The best order of 8 unequal line charges in a linear harmonic trap

8 classical particles move on the x axis: 2 of kind A (charge q = 1, trap energy 0.5x² − 0.1x) and 6 of kind B (charge q = 1, trap energy 0.5x² − 0.2x). A pair at distance r adds −qq′ ln r. Find the order in the ground state, and enclose its energy E₀.

Bounds, including the cost of other orders, are rounded outwards (lower ones down, upper ones up), and the closest rival's energy down and its slack up. Percentages come from the printed bounds.

In a fixed order each pair energy is convex in x′ − x, so it lies above its tangent at trial positions, a constant force qq′/r. The particles then decouple. With G the net force on one from the others and the linear term, minimizing kx²/2 − Gx, where k = q, gives E ≥ E_trial − Σ (kx − G)²/(2k) for that whole order. Take AABBBBBB at −2.79, −1.83, −0.98, −0.2, 0.57, 1.35, 2.17, 3.12. For each later particle, a row gives the distance, the pair energy and the force on that particle.
A₁ | 0.96, 0.040822, 1.0417 | 1.81, −0.593327, 0.5525 | 2.59, −0.951658, 0.3861 | 3.36, −1.211941, 0.2976 | 4.14, −1.420696, 0.2415 | 4.96, −1.601406, 0.2016 | 5.91, −1.776646, 0.1692
A₂ | 0.85, 0.162519, 1.1765 | 1.63, −0.48858, 0.6135 | 2.4, −0.875469, 0.4167 | 3.18, −1.156881, 0.3145 | 4, −1.386294, 0.25 | 4.95, −1.599388, 0.202
B₃ | 0.78, 0.248461, 1.2821 | 1.55, −0.438255, 0.6452 | 2.33, −0.845868, 0.4292 | 3.15, −1.147402, 0.3175 | 4.1, −1.410987, 0.2439
B₄ | 0.77, 0.261365, 1.2987 | 1.55, −0.438255, 0.6452 | 2.37, −0.86289, 0.4219 | 3.32, −1.199965, 0.3012
B₅ | 0.78, 0.248461, 1.2821 | 1.6, −0.470004, 0.625 | 2.55, −0.936093, 0.3922
B₆ | 0.82, 0.198451, 1.2195 | 1.77, −0.57098, 0.565
B₇ | 0.95, 0.051293, 1.0526
particle | G | kx | slack
A₁ | −2.7902 | −2.79 | 2.0×10⁻⁸
A₂ | −1.8315 | −1.83 | 1.1×10⁻⁶
B₃ | −0.9889 | −0.98 | 4.0×10⁻⁵
B₄ | −0.1853 | −0.2 | 0.00011
B₅ | 0.5589 | 0.57 | 6.2×10⁻⁵
B₆ | 1.328 | 1.35 | 0.00024
B₇ | 2.1829 | 2.17 | 8.3×10⁻⁵
B₈ | 3.1261 | 3.12 | 1.9×10⁻⁵
The rows' pair energies sum to −7.514852 − 5.344093 − 3.594051 − 2.239745 − 1.157636 − 0.372529 + 0.051293, and the trap adds 13.618050. The minimum for AABBBBBB is therefore in [−6.55412, −6.55356].

trial for AABBBBBB | lower | upper | gap/(Σ_pairs qq′)
equal spacing 0.8 from −2.6, matched to the equilibrium | −6.79 | −6.46 | 1.2%
equilibrium rounded to 0.1 | −6.68 | −6.53 | 0.54%
equilibrium rounded to 0.01 | −6.55412 | −6.55356 | 0.0020%
equilibrium rounded to 0.001 | −6.553675 | −6.553662 | 4.6×10⁻⁵%
Here Σ_pairs qq′ = 28.

The closest rival, ABABBBBB, taken at −2.79, −1.81, −1, −0.2, 0.56, 1.34, 2.17, 3.12, has the unbalanced forces 0.013, −0.019, 0.017, −0.031, 0.023, 0.012, −0.006, 0.001, so it can't go below its energy less its slack, −6.4703 − 0.0013 = −6.4716. Certifying all 28 orders at their equilibria, in interval arithmetic, took 0.05 s. The table has the lowest 14 and the highest two.
rank | order | spacings | E, at least
1 | AABBBBBB | 0.96, 0.85, 0.78, 0.77, 0.78, 0.83, 0.95 | −6.553665
2 | ABABBBBB | 0.97, 0.81, 0.79, 0.77, 0.78, 0.83, 0.95 | −6.4705
3 | ABBABBBB | 0.98, 0.83, 0.76, 0.78, 0.78, 0.83, 0.95 | −6.393
4 | BAABBBBB | 0.93, 0.83, 0.80, 0.77, 0.78, 0.83, 0.95 | −6.376
5 | ABBBABBB | 0.98, 0.83, 0.77, 0.75, 0.79, 0.83, 0.95 | −6.317
6 | BABABBBB | 0.93, 0.84, 0.77, 0.78, 0.78, 0.83, 0.95 | −6.298
7 | ABBBBABB | 0.98, 0.83, 0.78, 0.76, 0.76, 0.84, 0.95 | −6.239
8 | BABBABBB | 0.93, 0.84, 0.78, 0.75, 0.79, 0.83, 0.95 | −6.221
9 | BBAABBBB | 0.94, 0.81, 0.78, 0.78, 0.78, 0.83, 0.95 | −6.216
10 | ABBBBBAB | 0.98, 0.83, 0.78, 0.76, 0.77, 0.81, 0.97 | −6.157
11 | BABBBABB | 0.93, 0.84, 0.78, 0.76, 0.76, 0.84, 0.95 | −6.144
12 | BBABABBB | 0.94, 0.81, 0.79, 0.75, 0.79, 0.83, 0.95 | −6.139
13 | ABBBBBBA | 0.98, 0.83, 0.78, 0.76, 0.77, 0.82, 0.92 | −6.062
14 | BBBAABBB | 0.95, 0.82, 0.76, 0.76, 0.79, 0.83, 0.95 | −6.062
27 | BBBBBABA | 0.95, 0.82, 0.77, 0.76, 0.76, 0.83, 0.93 | −5.653
28 | BBBBBBAA | 0.95, 0.82, 0.77, 0.76, 0.77, 0.80, 0.94 | −5.572
The first equilibrium's energy is at most −6.553664. So −6.553665 ≤ E₀ ≤ −6.553664, and the ground state is AABBBBBB. Any other order costs at least 0.083 more, about 0.30% of Σ_pairs qq′.